Weighted Anderson clusters for the spin-3/2 Heisenberg zigzag ladder with unequal legs

Each cell n ∈ ℤ has spins aₙ and bₙ of length 3/2 (ħ = 1), and

H = Σₙ [aₙ·bₙ + bₙ·aₙ₊₁ + 1.5 aₙ·aₙ₊₁ − 1.5 bₙ·bₙ₊₁].

Bound the ground-state energy per cell, e, by sharing each coupling among its copies in a finite cluster, equally and then optimally.

Gaps come from the printed, rounded bounds.

If the translates of K add up to H, then e is at least K's lowest level. All bounds are verified and rounded outwards. On the consecutive sites a₁, b₁, a₂, b₂ (written a₁…b₂), equal shares give

K = (1/2) (a₁·b₁ + a₂·b₂) + b₁·a₂ + (3/2) a₁·a₂ − (3/2) b₁·b₂.

The lowest sectors of K begin at −8.611 for total spin 1 (9 multiplets), −10.042 for 2 (11), −10.717 for 3 (10) and −6.877 for 4 (6). So e ≥ −10.717.

The lowest multiplet has ⟨a₁·b₁⟩ = 2.15 and ⟨a₂·b₂⟩ = −2.31. To first order, moving part of a positive coupling to a copy with a higher mean raises the level. Optimizing and rounding gives

K = a₁·b₁ + b₁·a₂ + 1.5 a₁·a₂ − 1.5 b₁·b₂.

The lowest sectors of K begin at −6 for total spin 0, −8.618 for 1, −9.618 for 2, −9 for 3 and −6 for 4. The lowest is a root of 8λ³ + 100λ² + 194λ − 267. So e ≥ −9.618. This cluster's −9.613 in the table below uses the shares before rounding.

Matrix-product states of bond dimension χ give e ≤ −8.214 (χ = 2), −8.352 (χ = 4), −8.402 (χ = 8), −8.415 (χ = 16) and −8.419 (χ = 32 to 48). For 5 of the 8 clusters tried, picked by their results, the table has the lower bound with equal shares, that level's total spin, and the bound with optimized shares. A gap is the distance to −8.419 as a fraction of |e| ≈ 8.419.

cluster | spins | states | equal shares | total spin | gap | optimized | gap | time
a₁…b₂ | 4 | 256 | −10.717 | 3 | 27% | −9.613 | 14% | 0.03 s
a₁…a₃ | 5 | 1024 | −8.952 | 3/2 | 6.3% | −8.825 | 4.8% | 0.04 s
a₁…b₃ | 6 | 4096 | −9.397 | 3 | 12% | −8.776 | 4.2% | 0.2 s
a₁…a₄ | 7 | 16384 | −8.773 | 5/2 | 4.2% | −8.692 | 3.2% | 0.6 s
b₁…b₄ | 7 | 16384 | −9.815 | 9/2 | 17% | −8.759 | 4.0% | 1 s

So −8.692 ≤ e ≤ −8.419. The lower bound comes from the row a₁…a₄, by a separate certificate that is not printed. On a₁…b₃ optimizing gains 0.621. With the rest kept equal, reweighting aₙ·bₙ and bₙ·aₙ₊₁ alone recovers 99.8% of the unrounded gain; aₙ·aₙ₊₁ alone, 13%; bₙ·bₙ₊₁ alone, 1% (separate gains need not add up).

On a₁…a₄, the rounded shares below, listed from left to right, prove e ≥ −8.693. This cluster's −8.692 in the table above uses the shares before rounding. At the optimum, some state of the lowest level gives all copies of a term one mean. The means are uncertified.

term | copies' means at equal shares | new shares | common mean at the optimum | trial state
aₙ·bₙ | −1.24, −0.87, −0.82 | 0.21, 0.53, 0.26 | −0.999 | −0.947
bₙ·aₙ₊₁ | −0.82, −0.87, −1.24 | 0.26, 0.53, 0.21 | −0.999 | −0.947
aₙ·aₙ₊₁ | −2.44, −2.12, −2.44 | 0.38, 0.74, 0.38 | −2.245 | −2.150
bₙ·bₙ₊₁ | 2.21, 2.21 | −0.75, −0.75 | 2.217 | 2.201

Periodic rings have the uncertified energies per cell −7.3595 for 3 cells (above [−8.692, −8.419]) and −8.5987 for 4 (inside).

With coupling J on bₙ·bₙ₊₁, the cluster a₁…b₂ has these rounded best shares. The upper bounds use χ ≤ 16.

J | equal-share bound | shares of aₙ·bₙ | e ≥ | e ≤
−0.375 | −8.198 | 1, 0 | −7.247 | −5.979
−0.75 | −9.036 | 1, 0 | −8.004 | −6.778
−2.25 | −12.401 | 1, 0 | −11.273 | −10.072
−3 | −14.086 | 1, 0 | −12.942 | −11.738